A two-dimensional donor in a quarter disc: Temple and Lehmann bounds

In effective atomic units, H = −½∇² − 1/r acts in the 2D continuum region r < 4, 0 < φ < π/2, with ψ = 0 at r = 4 and ψ = 0 on the flat part of the boundary. Enclose E, the lowest level with the angular factor sin 2φ. Levels are counted within that sector.

Bounds, including intermediate ones, are rounded outwards (lower ones down, upper ones up). Gaps and percentages come from the printed numbers.

If E < ρ ≤ E₂, the second level, then (H − E)(H − ρ) ≥ 0. That gives Temple's E ≥ ⟨H⟩ − variance/(ρ − ⟨H⟩) whenever ⟨H⟩ < ρ. Removing the wall at r = 4 lowers every level, to the Coulomb level n = 2 + 3/2 = 7/2, so E₂ ≥ −1²/(2·3.5²) ≥ −0.04082. A share 0.19 of the kinetic energy holds −1/r above its level n = 5/2, −0.08/0.19. The other 0.81 sees the empty cavity, whose second level exceeds 2.214, so E₂ ≥ 0.81·2.214 − 0.08/0.19 ≥ 1.372. The tangent 1/r ≤ (7/8)/r² + 2/7 turns the empty cavity's Bessel order 2 into 3/2. That function's second positive zero exceeds 7.725, so E₂ ≥ 7.725²/32 − 2/7 ≥ 1.579. Rounding down, take ρ = 1.5.

The angular factor is an eigenfunction of the angular Laplacian with eigenvalue −4. Put r = 4x and write the radial function as r² f(x). On 0 < x < 1,
  Hf = [−x f″ − 5f′ − 8f]/(32x).
The measure is x⁵ dx, and f needs f(1) = 0. The first three basis functions are
  f₁ = 1 − x,  Hf₁ = −(3/32)/x + 1/4
  f₂ = x − x²,  Hf₂ = −(5/32)/x + 1/8 + (1/4)x
  f₃ = x² − x³,  Hf₃ = −3/8 + (13/32)x + (1/4)x²
i, j | ⟨fᵢ, fⱼ⟩ | ⟨fᵢ, Hfⱼ⟩ | ⟨Hfᵢ, Hfⱼ⟩
1, 1 | 1/168 | 19/6720 | 199/61440
1, 2 | 1/252 | 1/448 | 1607/430080
2, 2 | 1/360 | 1/504 | 397/86016
1, 3 | 1/360 | 29/16128 | 289/71680
2, 3 | 1/495 | 139/80640 | 95/18432
3, 3 | 1/660 | 5/3168 | 15283/2580480

Alone, f₁ has ⟨H⟩ = 19/40 ≈ 0.475 and variance 0.3185. Subtracting 0.3185/1.025 ≈ 0.311 gives E ≥ 0.164.
The 2×2 secular equation 320ε² − 792ε + 255 = 0 has roots 0.38046 and 2.0946 (rounded up), so E ≤ 0.38046. Lehmann's vector, which maximizes the Temple bound, is near
  f = 11f₁ − 8f₂ = 11 − 19x + 8x²,
  Hf = (7/32)/x + 7/4 − 2x,
with ⟨H⟩ = 1537/4024 ≈ 0.38196 and variance 0.002759. Subtracting 0.002759/1.118 ≈ 0.00247 gives E ≥ 0.37949.
The 3×3 secular equation 57344ε³ − 397824ε² + 611248ε − 178013 = 0 has roots 0.38012, 1.6716 and 4.8859 (rounded up), so E ≤ 0.38012. Lehmann's vector is near
  f = 13f₁ − 12f₂ + 2f₃ = 13 − 25x + 14x² − 2x³,
  Hf = (21/32)/x + 1 − (35/16)x + ½x²,
with ⟨H⟩ = 9335/24548 ≈ 0.380275 and variance 6.351e-4. Subtracting 6.351e-4/1.120 ≈ 0.000567 gives E ≥ 0.379708.

More polynomials close the gap, which is given relative to Δ = E₂ − E ≈ 1.28:
functions | Ritz upper | Temple with Ritz's vector | Lehmann lower | gap/Δ | seconds
1 | 0.48 | 0.16 | 0.16 | 0.25 | 0.001
2 | 0.38046 | 0.37578 | 0.37949 | 7.6e-4 | 0.002
3 | 0.38012 | 0.37931 | 0.37972 | 3.1e-4 | 0.003
4 | 0.3800361 | 0.3800126 | 0.3800278 | 6.5e-6 | 0.003
6 | 0.3800350325 | 0.3800350202 | 0.3800350273 | 4.1e-9 | 0.006

The lower bound that each floor gives, with three functions (the last is min Hψ/ψ for a polynomial with one node):
floor | ρ | Lehmann
free atom | −0.04082 | no bound
shared kinetic energy | 1.372 | 0.379659
inverse-square tangent | 1.579 | 0.379757
local energy | 1.66 | 0.379808
At ρ = 1.5, raising the lower bound from 0.37972 to 0.3800350273 closes 79% of the 3-function gap.

The sector's lowest level of H + g/r is concave in g, with slope ⟨1/r⟩. Local-energy bounds put it above 0.42581 at g = 0.1, above 0.33390 at g = −0.1 and below 0.38004 at g = 0. The two chords give 0.4577 ≤ ⟨1/r⟩ ≤ 0.4614.